Torsional levels of 2-fluoroanisole

Let φ be the C(also bonded to C and F)–C–O–C dihedral angle of 2-fluoroanisole (SMILES COc1ccccc1F). In cm⁻¹, on 2π-periodic functions,

H = −(d/dφ)F(d/dφ) + V, F = 1.03 − 0.08 cos φ + 0.14 cos 2φ,
V = 601 + 165 cos φ − 155 cos 2φ + 234 cos 3φ − 40 cos 4φ + 7 cos 5φ.

V was fitted to MP2/def2-TZVP energies along a relaxed scan (rms error 10 cm⁻¹), and F to the inverse reduced moment of inertia; the rounded numbers define H. Let E₀ < E₁ < … be the levels whose states are even in φ. Bound the ground level E₀ and the spacings above it, and find what they prove about the shape of 2-fluoroanisole. All claims are about this model, not about experiment.

Bounds, including derived ones, the tabulated min U and any figure marked "at least", are rounded outwards (lower ones down, upper ones up). Percentages come from the printed numbers.

Between 0° and 180°, V peaks at 0° (812.0) and 114° (858.3). The well at 59° has V = 550.38 and V″ = 1298.1, so its harmonic quantum is √(2·0.92233·1298.1) = 48.93 and its harmonic ground level 574.85. The well at 180° has V = 0.00 and V″ = 3706.0, so its harmonic quantum is √(2·1.2500·3706.0) = 96.25 and its harmonic ground level 48.13.

For any S(φ), Barta's inequality with exp S gives E₀ ≥ min U, where U = V − (FS′)′ − FS′². A cosine series S makes U a polynomial in cos φ, whose minimum is checked by Sturm's theorem.

S = −26 cos φ gives U ≈ 276.5 + 153.6 cos φ + 147.9 cos 2φ + 215.0 cos 3φ − 16.3 cos 4φ + 7.0 cos 5φ, with the minima 32.3 at 72° and 32.5 at 180°.

S = −27.11 cos φ + 2.645 cos 2φ gives a U with the minima 47.1619 at 97° and 47.0970 at 173°.

S = −25.6490079 cos φ + 3.4783623 cos 2φ + 0.20709771 cos 3φ gives a U with the minima 47.123680 at 143°, 47.123222 at 169° and 47.123222 at 180°.

cosines in S | best min U found | distance to the upper bound 47.123228, relative to the zero-point energy 47.1 | time
1 | 32.3 | 31% | 80 ms
2 | 47.096 | 0.058% | 100 ms
3 | 47.123222 | 1.3×10⁻⁵% | 200 ms

Excited levels need another argument. Keep cos mφ for m ≤ M. Within the omitted waves H ≥ 0.88m², and only the first 5 of them couple back, so a finite matrix bounds every level from below. That floor passes E₄ only from m ≈ √(574.5/0.88) = 25.6. The upper ends are Ritz values, and the results after this table use M = 42. Rows that would repeat the one above are left out.

M | E₀ | E₄ | time
6 | [−77, 83] | [106, 739] | 7 ms
12 | [27, 49] | [224, 624] | 10 ms
18 | [47.084, 47.140] | [369, 593] | 20 ms
24 | [47.123188, 47.123259] | [559, 575] | 20 ms
30 | [47.123227, 47.123228] | [574.473164, 574.473165] | 30 ms

In this table Barta's bound with 3 cosines is passed at M = 30. The lowest harmonic level, 48.13, is too high by at least 1.0.

With E₁ in [229.2514, 229.2515], the spacing E₁ − E₀ is 182.12 to 182.13. The same truncation works in the other sector, where the bounds are subtracted before rounding. Among sin mφ, the lowest level is 92.829 to 92.830 above E₀. E₀ is about 764.9 below the lowest peak, at 0°.

Which levels belong to the well at 59°? A Ritz vector's residual, over the certified distance to the neighbouring levels, bounds the error in any probability (Davis–Kahan), here by 3×10⁻⁵. The weights from 0° to 114°, with its symmetric images, are:

level | energy | weight
E₀ | [47.123227, 47.123228] | ≤ 0.001
E₁ | [229.2514, 229.2515] | ≤ 0.001
E₂ | [396.7312, 396.7313] | ≤ 0.001
E₃ | [548.2286, 548.2287] | ≤ 0.001
E₄ | [574.473164, 574.473165] | ≥ 0.999

So E₄ is the first of these levels to lie mostly in that range, and it is below the well's rim, 858.3. That conformer of 2-fluoroanisole is 527.34 to 527.35 cm⁻¹ above the ground level. Against the well at 180°, the minima alone would say 550.38, and the harmonic levels 526.72.

Gaps and ratios use the printed bounds unless stated. Intermediate decimals and uncertified values are each rounded from full precision.